Forces and potentials from energy bounds for ¹Σ⁺ and ³Σ⁺ in LiHe₂H⁶⁺ (line, R = 2 bohr)

Two electrons move in the continuum around fixed nuclei: Li, He(1), H and He(2) lie on a line in that order, with spacing R, where R = 2. In atomic units Ĥ = h₁ + h₂ + 1/r₁₂, with h = −∇²/2 − 3/r_Li − 2/r_He(1) − 1/r_H − 2/r_He(2). Energies omit the nuclear repulsion, 2·2/2 + 6/2 + 3/4 + 4/4 + 6/6 = 7.75. The point group is C∞v, of whose rotations about the z axis only multiples of 45° are used to sort the states. In each of the sectors ¹Σ⁺ (totally symmetric) and ³Σ⁺, the levels are E₀ ≤ E₁ ≤ …, with each multiplet counted once. What does an enclosure of E₀ prove about the exact state?

Bounds are rounded outwards (lower ones and ρ down, upper ones up), and the factor 2λ + 2c − s is rounded up. Relative widths come from the printed numbers.

Certified lower bounds on the levels of h include −6.103 (1σ), −4.489 (2σ), −3.559 (3σ) and −3.012 (4σ). Their sums bound the levels of Ĥ, as the repulsion is positive. Bazley's projection, 1/r₁₂ ≥ (Q r₁₂ Q)⁻¹ with Q spanned by the pairs of 26 orbitals, restores part of it:

sector | some low configurations without repulsion | Bazley's E₀ ≥ | Bazley's E₁ ≥
¹Σ⁺ | (1σ)² −12.206, 1σ 2σ −10.592, 1σ 3σ −9.662 | −10.684 | −10.028
³Σ⁺ | 1σ 2σ −10.592, 1σ 3σ −9.662, 1σ 4σ −9.115 | −10.086 | −9.485

A normalized ψ of K correlated Gaussians has λ = ⟨Ĥ⟩ and r = (Ĥ − λ)ψ. Even with half its kinetic energy, h is certified to stay above −13.9. So with T the electrons' kinetic energy and any s > 0, Ĥ + c ≥ (T + s)/2 for c = 27.8 + s/2. Given ρ ≤ E₁ and μ ≥ ⟨r|(Ĥ + c)⁻¹|r⟩, the weighted Temple inequality bounds λ − E₀ by ε = μ(ρ + c)/(ρ − λ). Where Bazley's bound on E₀ is closer, ε is the distance to that. The part χ of ψ orthogonal to the exact state lies above ρ and has ⟨χ|Ĥ − E₀|χ⟩ ≤ ε, so ‖χ‖² ≤ b = ε/(ρ − λ) and ⟨χ|T|χ⟩ ≤ τ = 2ε + (2λ + 2c − s)b. By hydrogen's inequality ⟨χ|1/r|χ⟩ ≤ ‖χ‖‖∇χ‖, its 1/r₁₂ is at most √(bτ), and its Σ1/r over both electrons twice that. For an operator A ≥ 0, √⟨A⟩ obeys the triangle inequality, so the exact mean lies between the two values (√⟨ψ|A|ψ⟩ ± √⟨χ|A|χ⟩)², once the larger is divided by 1 − b. Each step is rounded outwards, with μ covering the rounding of λ, and each ± has one more unit in its last digit for the rounding of the root before it.

¹Σ⁺ has ρ = −10.028, s = 10 and c = 32.8. Some smaller bases give:

K | λ | μ | ε | b | τ | √(T in ψ) ± √τ | exact T
64 | −10.53938 | 0.000183 | 0.00815 | 0.0160 | 0.569 | 2.624 ± 0.756 | [3.4, 11.7]
128 | −10.539463 | 1.48×10⁻⁵ | 0.000659 | 0.00129 | 0.0459 | 2.624 ± 0.216 | [5.7, 8.1]

At K = 256 (64 s), λ = −10.5394694 and μ = 1.66×10⁻⁶. Rounding up, ε = 0.0000740, b = 0.0000740/0.5114694 = 0.000145, τ = 2·0.0000740 + 34.53·0.000145 = 0.00516 and √(bτ) = 0.000865.

A | mean in ψ | its root ± √(bound in χ) | exact mean | relative width
T | 6.88294 | 2.6235 ± 0.0720 | [6.51, 7.27] | 11%
1/r₁₂ | 1.39584 | 1.1815 ± 0.0296 | [1.32, 1.47] | 11%
Σ1/r_Li | 5.03520 | 2.2439 ± 0.0417 | [4.84, 5.23] | 7.7%
Σ1/r_He(1) | 1.23929 | 1.1132 ± 0.0417 | [1.14, 1.34] | 16%
Σ1/r_H | 0.53902 | 0.7342 ± 0.0417 | [0.47, 0.61] | 26%
Σ1/r_He(2) | 0.34754 | 0.5895 ± 0.0417 | [0.300, 0.399] | 28%

³Σ⁺ has ρ = −9.485, s = 10 and c = 32.8. Some smaller bases give:

K | λ | μ | ε | b | τ | √(T in ψ) ± √τ | exact T
32 | −10.0713 | 0.00191 | 0.0147 | 0.0251 | 0.920 | 2.571 ± 0.961 | [2, 13]
64 | −10.0722 | 0.000260 | 0.0104 | 0.0178 | 0.652 | 2.570 ± 0.809 | [3.1, 11.7]
128 | −10.07235 | 2.65×10⁻⁵ | 0.00106 | 0.00181 | 0.0664 | 2.570 ± 0.259 | [5.3, 8.1]

At K = 256 (55 s), λ = −10.072360 and μ = 2.72×10⁻⁶. Rounding up, ε = 0.000108, b = 0.000108/0.587360 = 0.000184, τ = 2·0.000108 + 35.46·0.000184 = 0.00675 and √(bτ) = 0.00112.

A | mean in ψ | its root ± √(bound in χ) | exact mean | relative width
T | 6.60613 | 2.5702 ± 0.0823 | [6.18, 7.04] | 13%
1/r₁₂ | 0.49918 | 0.7065 ± 0.0336 | [0.452, 0.548] | 19%
Σ1/r_Li | 3.50936 | 1.8733 ± 0.0475 | [3.33, 3.70] | 11%
Σ1/r_He(1) | 2.52215 | 1.5881 ± 0.0475 | [2.37, 2.68] | 12%
Σ1/r_H | 0.76513 | 0.8747 ± 0.0475 | [0.68, 0.86] | 24%
Σ1/r_He(2) | 0.42008 | 0.6481 ± 0.0475 | [0.36, 0.49] | 31%

The total energy E is E₀ ∈ [λ − ε, λ] plus the centres' own 7.75. The virial theorem gives the force on a uniform stretch, −R dE/dR = E + ⟨T⟩:

state | E | E + ⟨T⟩ | dE/dR | the frame tends to
¹Σ⁺ | [−2.7896, −2.7894] | [3.7204, 4.4806] | [−2.25, −1.86] | expand
³Σ⁺ | [−2.3225, −2.3223] | [3.8575, 4.7177] | [−2.36, −1.92] | expand

The exact means are ordered (with overlapping ones in braces) as follows.
T: {³Σ⁺, ¹Σ⁺}
1/r₁₂: ³Σ⁺ < ¹Σ⁺
Σ1/r_Li: ³Σ⁺ < ¹Σ⁺
Σ1/r_He(1): ¹Σ⁺ < ³Σ⁺
Σ1/r_H: ¹Σ⁺ < ³Σ⁺
Σ1/r_He(2): {¹Σ⁺, ³Σ⁺}